Building a superpotential for the Hellmann pseudopotential, one function at a time

In the continuum in three dimensions, H = −½∇² + V(r) in atomic units, with V(r) = −1/r + 20e^(−0.1r)/r. Bound the lowest level E with ℓ = 0 and with ℓ = 1 by factorizing H. Errors are relative to the binding energy.

Bounds are rounded outwards (lower ones down, upper ones up). Errors come from the printed numbers, unless stated otherwise.

For ℓ = 0 and any φ(r), let A = d/dr − 1/r + φ. On reduced radial functions H = ½A†A + L, where L = V + ½(φ′ + 2φ/r − φ²), so E ≥ inf L (Barta), as A†A ≥ 0. If the solution of Au = 0 has a finite norm and energy, it gives the upper bound ⟨L⟩. Maximizing inf L is a convex problem. Of 26 candidate terms, each step adds the one that does best and can be rounded and proved in interval arithmetic, with near ties going to the shorter formula. A few of the others, picked by rank, are compared with it, using unrounded and uncertified optima. The tables give each step's bounds, L at a few radii, and the time to round and prove the lower bound. Errors are measured from the middle of the node count's interval.

1. Alone, r/√(40000 + r²) leaves an error of 16%. Using r/(40000 + r²) instead would make it about the same, and using r e^(−0.000025r²) instead would make it about the same. With φ = 0.1r/√(40000 + r²), L = −1/r + 20e^(−0.1r)/r + 0.15/√(40000 + r²) − 0.005r²/(40000 + r²) − 0.05r²/(40000 + r²)^(3/2) ≥ −0.017, tightest at r ≈ 48. Here u = r exp(−0.1√(40000 + r²)).
2. Adding r e^(−0.1r) removes 72% of the error. That gain would be 73% as large with e^(−0.1r), 22% with r e^(−0.0004r²) and 13% with r/√(100 + r²). With φ = 0.173r/√(40000 + r²) − 0.12r e^(−0.1r), L = −1/r + 20e^(−0.1r)/r − 0.18e^(−0.1r) + 0.006r e^(−0.1r) − 0.0072r²e^(−0.2r) + 0.2595/√(40000 + r²) + 0.02076r²e^(−0.1r)/√(40000 + r²) − 0.0149645r²/(40000 + r²) − 0.0865r²/(40000 + r²)^(3/2) ≥ −0.01531, tightest at r ≈ 47 and 1400. Here u = r exp(−0.173√(40000 + r²) − 12e^(−0.1r) − 1.2r e^(−0.1r)).
3. Adding r e^(−0.000025r²) removes 81% of the error. That gain would be 99% as large with r/(40000 + r²), 84% with e^(−0.005r) and 82% with 1/√r. With φ = 0.17r/√(40000 + r²) − 0.143r e^(−0.1r) + 0.00032r e^(−0.000025r²), φ′ = 6800/(40000 + r²)^(3/2) + 0.0143(r − 10)e^(−0.1r) + 0.000000016(20000 − r²)e^(−0.000025r²) and L ≥ −0.01477, tightest at r ≈ 55.
4. Adding r e^(−0.0004r²) removes 86% of the error. That gain would be 98% as large with 1/(10 + r). With φ = −0.03r/√(40000 + r²) − 0.131r e^(−0.1r) + 0.001615r e^(−0.000025r²) − 0.000857r e^(−0.0004r²), φ′ = −1200/(40000 + r²)^(3/2) + 0.0131(r − 10)e^(−0.1r) + 0.00000008075(20000 − r²)e^(−0.000025r²) + 0.0000006856(r² − 1250)e^(−0.0004r²) and L ≥ −0.01466, tightest at r ≈ 41 and 59.
5. Adding e^(−0.1r) removes 56% of the error. That gain would be 41% as large with r/(100 + r²). With φ = −0.167r/√(40000 + r²) − 0.11r e^(−0.1r) + 0.002378r e^(−0.000025r²) − 0.001146r e^(−0.0004r²) − 0.699e^(−0.1r), φ′ = −6680/(40000 + r²)^(3/2) + 0.011(r − 10)e^(−0.1r) + 0.0000001189(20000 − r²)e^(−0.000025r²) + 0.0000009168(r² − 1250)e^(−0.0004r²) + 0.0699e^(−0.1r) and L ≥ −0.0146497, tightest at r ≈ 38, 54 and 79.

A validated node count gives −0.01464151 < E < −0.01464150.
step | lower | error | upper | error | L(30) | L(44) | L(54) | L(66) | L(90) | time
1 | −0.017 | 16% | 0.0139 | 195% | 0.0005 | −0.0167 | −0.0165 | −0.0145 | −0.0113 | 20 ms
2 | −0.01531 | 4.6% | −0.01449 | 1.0% | −0.01066 | −0.01525 | −0.01510 | −0.01420 | −0.01235 | 70 ms
3 | −0.01477 | 0.88% | −0.0146354 | 0.042% | −0.01445 | −0.01462 | −0.01477 | −0.01458 | −0.01380 | 0.3 s
4 | −0.01466 | 0.13% | u ∉ L² | – | −0.01328 | −0.014652 | −0.014656 | −0.014656 | −0.014653 | 0.1 s
5 | −0.0146497 | 0.056% | u ∉ L² | – | −0.014128 | −0.0146427 | −0.0146495 | −0.0146423 | −0.0146110 | 0.2 s

Refitting without one term multiplies the final unrounded error by 1.9 (r/√(40000 + r²)), 54 (r e^(−0.1r)), 29 (r e^(−0.000025r²)), 8.9 (r e^(−0.0004r²)) and 2.2 (e^(−0.1r)). At step 5 the dual optimum (uncertified), the lowest-energy distribution that these terms can't rule out, puts probabilities 0.143, 0.723 and 0.134 at r ≈ 37.6, 53.8 and 79.1. Its ⟨r⟩ ≈ 54.9 and ⟨V⟩ ≈ −0.0159 compare with the true 54.9 and −0.0159.

For ℓ = 1, L = V + ½(φ′ + 4φ/r − φ²).

1. Alone, r/(40000 + r²) leaves an error of 13%. Using r e^(−0.000025r²) instead would make it about the same, and using r/√(40000 + r²) instead would make it about the same. With φ = 43r/(40000 + r²), L = −1/r + 20e^(−0.1r)/r + 107.5/(40000 + r²) − 967.5r²/(40000 + r²)² ≥ −0.0162, tightest at r ≈ 49. Here u = r² (40000 + r²)^(−43/2).
2. Adding r e^(−0.1r) removes 97% of the error. That gain would be 56% as large with e^(−0.1r). With φ = 57.8r/(40000 + r²) − 0.1268r e^(−0.1r), L = −1/r + 20e^(−0.1r)/r − 0.317e^(−0.1r) + 0.00634r e^(−0.1r) − 0.00803912r²e^(−0.2r) + 144.5/(40000 + r²) + 7.32904r²e^(−0.1r)/(40000 + r²) − 1728.22r²/(40000 + r²)² ≥ −0.014334, tightest at r ≈ 35, 56 and 160. Here u = r² (40000 + r²)^(−28.9) exp(−12.68e^(−0.1r) − 1.268r e^(−0.1r)).
3. Adding e^(−0.1r) removes 5.0% of the error. That gain would be 37% as large with r e^(−0.0004r²). With φ = 57.8r/(40000 + r²) − 0.13r e^(−0.1r) + 0.14e^(−0.1r), φ′ = −57.8(200 + r)(r − 200)/(40000 + r²)² + 0.013(r − 10)e^(−0.1r) − 0.014e^(−0.1r) and L ≥ −0.014331, tightest at r ≈ 37, 55 and 160.

A validated node count gives −0.01427426 < E < −0.01427425.
step | lower | error | upper | error | L(30) | L(45) | L(55) | L(67) | L(90) | time
1 | −0.0162 | 13% | −0.0037 | 74% | 0.0020 | −0.0158 | −0.0158 | −0.0143 | −0.0122 | 10 ms
2 | −0.014334 | 0.42% | −0.0142730 | 0.0088% | −0.013757 | −0.014266 | −0.014332 | −0.014241 | −0.013947 | 40 ms
3 | −0.014331 | 0.40% | −0.0142727 | 0.011% | −0.013480 | −0.014284 | −0.014330 | −0.014234 | −0.013945 | 60 ms

At step 3 the dual optimum (uncertified), the lowest-energy distribution that these terms can't rule out, puts probabilities 0.141, 0.807 and 0.052 at r ≈ 37.7, 54.7 and 159. Its ⟨r⟩ ≈ 57.7 and ⟨V⟩ ≈ −0.0159 compare with the true 55.5 and −0.0159.

These factorizations alone put the excitation energy between 0.000304 and 0.000377.